A dodecomino in the magnetic field B = 1.5

· ■ · ■ ·
■ ■ ■ ■ ■
■ ■ ■ ■ ·
■ · · · ·

These unit squares have the origin at the picture's lower left corner. Bound the lowest eigenvalue λ₁ of the continuum (−i∇ − A)², with curl A = B and hard walls.

Bounds, including that on |A|, are rounded outwards (lower ones down, upper ones up). Percentages come from the printed bounds.

The flux is 1.5×12/2π = 2.86 quanta. Take A = B(0.1x − 0.6y + 1.1, 0.4x − 0.1y − 0.6).

hull corner | A/B | squared
(4, 4) | (−0.9, 0.6) | 1.17
(1, 4) | (−1.2, −0.6) | 1.8
(0, 3) | (−0.7, −0.9) | 1.3
(0, 0) | (1.1, −0.6) | 1.57
(1, 0) | (1.2, −0.2) | 1.48
(4, 1) | (0.9, 0.9) | 1.62
(5, 2) | (0.4, 1.2) | 1.6
(5, 3) | (−0.2, 1.1) | 1.25

So |A| ≤ 1.35B, and by the triangle inequality no √λₙ moves faster than 1.35 per unit of B. If the bound so carried for level n exceeds Ritz value n − 1, Lehmann–Goerisch restores tight lower bounds below n. Each step thus spends at least one level. At B = 0, where Lehmann–Goerisch starts the chain from Liu's bound on a higher level, 2.7966 ≤ λ₁ ≤ 2.7970. Each row carries one bound to the next field, checks it against the Ritz value below it, and encloses λ₁ there.

at the old B | new B | carried bound | Ritz | λ₁
λ₂₁ ≥ 31.14 | 0.16 | (√31.14 − 0.216)² ≥ 28.77 | λ₂₀ ≤ 28.43 | 2.799 to 2.800
λ₂₀ ≥ 28.20 | 0.18 | (√28.20 − 0.027)² ≥ 27.91 | λ₁₉ ≤ 27.68 | 2.800 to 2.801
λ₁₉ ≥ 27.46 | 0.34 | (√27.46 − 0.216)² ≥ 25.24 | λ₁₈ ≤ 25.04 | 2.809 to 2.810
λ₁₇ ≥ 24.54 | 0.41 | (√24.54 − 0.0945)² ≥ 23.61 | λ₁₆ ≤ 23.28 | 2.815 to 2.816
λ₁₆ ≥ 23.11 | 0.44 | (√23.11 − 0.0405)² ≥ 22.72 | λ₁₅ ≤ 22.58 | 2.818 to 2.819
λ₁₅ ≥ 22.36 | 0.46 | (√22.36 − 0.027)² ≥ 22.10 | λ₁₄ ≤ 21.86 | 2.820 to 2.821
λ₁₄ ≥ 21.73 | 0.59 | (√21.73 − 0.1755)² ≥ 20.12 | λ₁₃ ≤ 19.98 | 2.835 to 2.837
λ₁₃ ≥ 19.96 | 0.77 | (√19.96 − 0.243)² ≥ 17.84 | λ₁₂ ≤ 17.68 | 2.863 to 2.864
λ₁₂ ≥ 17.62 | 0.83 | (√17.62 − 0.081)² ≥ 16.94 | λ₁₁ ≤ 16.87 | 2.874 to 2.875
λ₁₁ ≥ 16.75 | 0.91 | (√16.75 − 0.108)² ≥ 15.87 | λ₁₀ ≤ 15.72 | 2.889 to 2.890
λ₁₀ ≥ 15.69 | 0.99 | (√15.69 − 0.108)² ≥ 14.84 | λ₉ ≤ 14.68 | 2.906 to 2.907
λ₉ ≥ 14.57 | 1.07 | (√14.57 − 0.108)² ≥ 13.75 | λ₈ ≤ 13.63 | 2.924 to 2.926
λ₈ ≥ 13.53 | 1.16 | (√13.53 − 0.1215)² ≥ 12.65 | λ₇ ≤ 12.48 | 2.947 to 2.948
λ₇ ≥ 12.40 | 1.29 | (√12.40 − 0.1755)² ≥ 11.19 | λ₆ ≤ 11.05 | 2.982 to 2.983
λ₆ ≥ 10.98 | 1.36 | (√10.98 − 0.0945)² ≥ 10.36 | λ₅ ≤ 10.24 | 3.002 to 3.004
λ₅ ≥ 10.14 | 1.5 | (√10.14 − 0.189)² ≥ 8.972 | λ₄ ≤ 8.621 | 3.04704 to 3.04748

After 16 steps with 2291 quintic functions (5.6 s), 3.04704 ≤ λ₁ ≤ 3.04748, a width of 0.18% of the magnetic shift, which is about 3.04748 − 2.7966 = 0.25088. Also 4.454 ≤ λ₂ ≤ 4.456 and 6.655 ≤ λ₃ ≤ 6.659. The Landau bound λ₁ ≥ B reaches 49% of λ₁, and the diamagnetic bound, which is the field-free 2.7966, reaches 92%. Uncertified, the field-free state has the position covariance C ≈ [0.585, 0.012; 0.012, 0.159], so its shift B² det C/tr C ≈ 0.281 in the best linear gauge is 1.12 times the true one.